Eight spin-½ bosons on Haldane's sphere at 2l = 5 with Coulomb repulsion, total spin 3

N = 8 spin-½ bosons share the 6 orbitals of one Landau level on a sphere, a finite shell with l = 5/2. That is one flux quantum above the value 2l = (3/4) N − 2 of the non-Abelian singlet ν = 4/3 state. With n_m the number of pairs of angular momentum 2l − m (spin triplets for even m, singlets otherwise), and Haldane's pseudopotentials V_m as coefficients,
H = 1.0451 n₀ + 0.5475 n₁ + 0.4322 n₂ + 0.3814 n₃ + 0.3559 n₄ + 0.345 n₅.
These are the rounded values for 1/r (in units of e²/εℓ) in the n = 0 Landau level, with r the chord in magnetic lengths ℓ and radius √(5/2). There is no neutralizing background. Bound the lowest energy E with total spin S = 3.

Bounds are rounded outwards (lower ones down, upper ones up), and the certificate's constant down. Gaps come from the printed numbers.

The 6 numbers n_m ≥ 0 sum to 28, of which S(S + 1)/2 + 3N(N − 2)/8 = 24 are triplets. Spread evenly over the pair states they give 19.73, the mean energy of all 3,465 states with S = S_z = 3. The best S = 3 vector in 286 occupation states (10 ms) gives E ≤ 15.86. Gaps to the upper bound are given as shares of the 3.87 gained below that mean.

Minimizing ⟨H⟩ over mean n_m, under conditions that every state obeys, bounds E from below. The rank-k density multipole has the square G_k = 8 + 2 Σ R_k(m) n_m ≥ 0, where the 6j symbol in R_k(m) = 6(−1)^m{5/2 5/2 5−m; 5/2 5/2 k} makes it a polynomial in x = (5 − m)(6 − m)/17.5 − 1: R₁ = x, R₂ = (105 x² + 6 x − 35)/64. The spin density gives G′_k = 24 + 2 (Σ_triplet − 3 Σ_singlet) R_k n_m ≥ 0.
With G₁ alone, the minimum 14.33 has n₀ = 26/9, n₁ = 4 and n₂ = 190/9, where R₁ ≈ 0.714, 0.143, −0.314 and G₁ = 0.
With G₁ and G₂ alone, the minimum 15.33 has n₀ ≈ 5.01, n₁ = 4, n₂ = 410/27 and n₄ = 80/21, where R₂ ≈ 0.357, −0.500, −0.414, 0.657 and G₁ = G₂ = 0.
Each row gives the bound, and the multipole that its minimum violates most (relative to its constant term), both from unrounded n_m.
conditions | E ≥ | gap | worst multipole | time
G_k, k ≤ 1 | 14.33 | 40% | G₂ = −11 | <1 ms
G_k, k ≤ 2 | 15.33 | 14% | all ≥ 0 | <1 ms
all G_k, G′_k | 15.33 | 14% | all ≥ 0 | <1 ms
Onsager's choice, subtracting the potential's own multipole expansion, gives 14.63 (gap 32%).

A rounded certificate for the full linear program subtracts
0.232 G₁ + 0.088 G₂ + 0.082 (triplets − 24)
from H, leaving the constant −0.5920 and pair energies ≥ 0.5688. So E ≥ 28·0.5688 − 0.5920 ≥ 15.33. The best trial state's excess of 0.53 over that sits, by unrounded values, in G₂ (66%), n₃ (15%), G₁ (10%) and n₅ (8%), with the other 1% in smaller terms.

In all, 15.33 ≤ E ≤ 15.86.

The mean n_m at each optimum, and the structure factor from all the unrounded n_m (uncertified):
m | x | spread evenly | linear program | best trial
0 | 0.71 | 12.57 | 5.01 | 6.21
1 | 0.14 | 2.40 | 4.00 | 2.61
2 | −0.31 | 8.00 | 15.19 | 14.34
3 | −0.66 | 1.33 | 0 | 0.77
4 | −0.89 | 3.43 | 3.81 | 3.45
5 | −1.00 | 0.27 | 0 | 0.63
G_k/8 for k = 1, …, 5, linear program: 0, 0, 1.83, 2.44, 2.11.
Best trial: 0.03, 0.49, 1.89, 2.49, 1.81.

The same conditions, spin by spin:
S | E ≥ | E ≤
0 | 14.85 | 15.43
1 | 14.93 | 15.40
2 | 15.09 | 15.50
3 | 15.33 | 15.86
4 | 15.66 | 16.08
The ground state must have S ≤ 3. A Zeeman term −B S_z forces S = 4 when B > 0.75, and can't when 0 ≤ B < 0.08.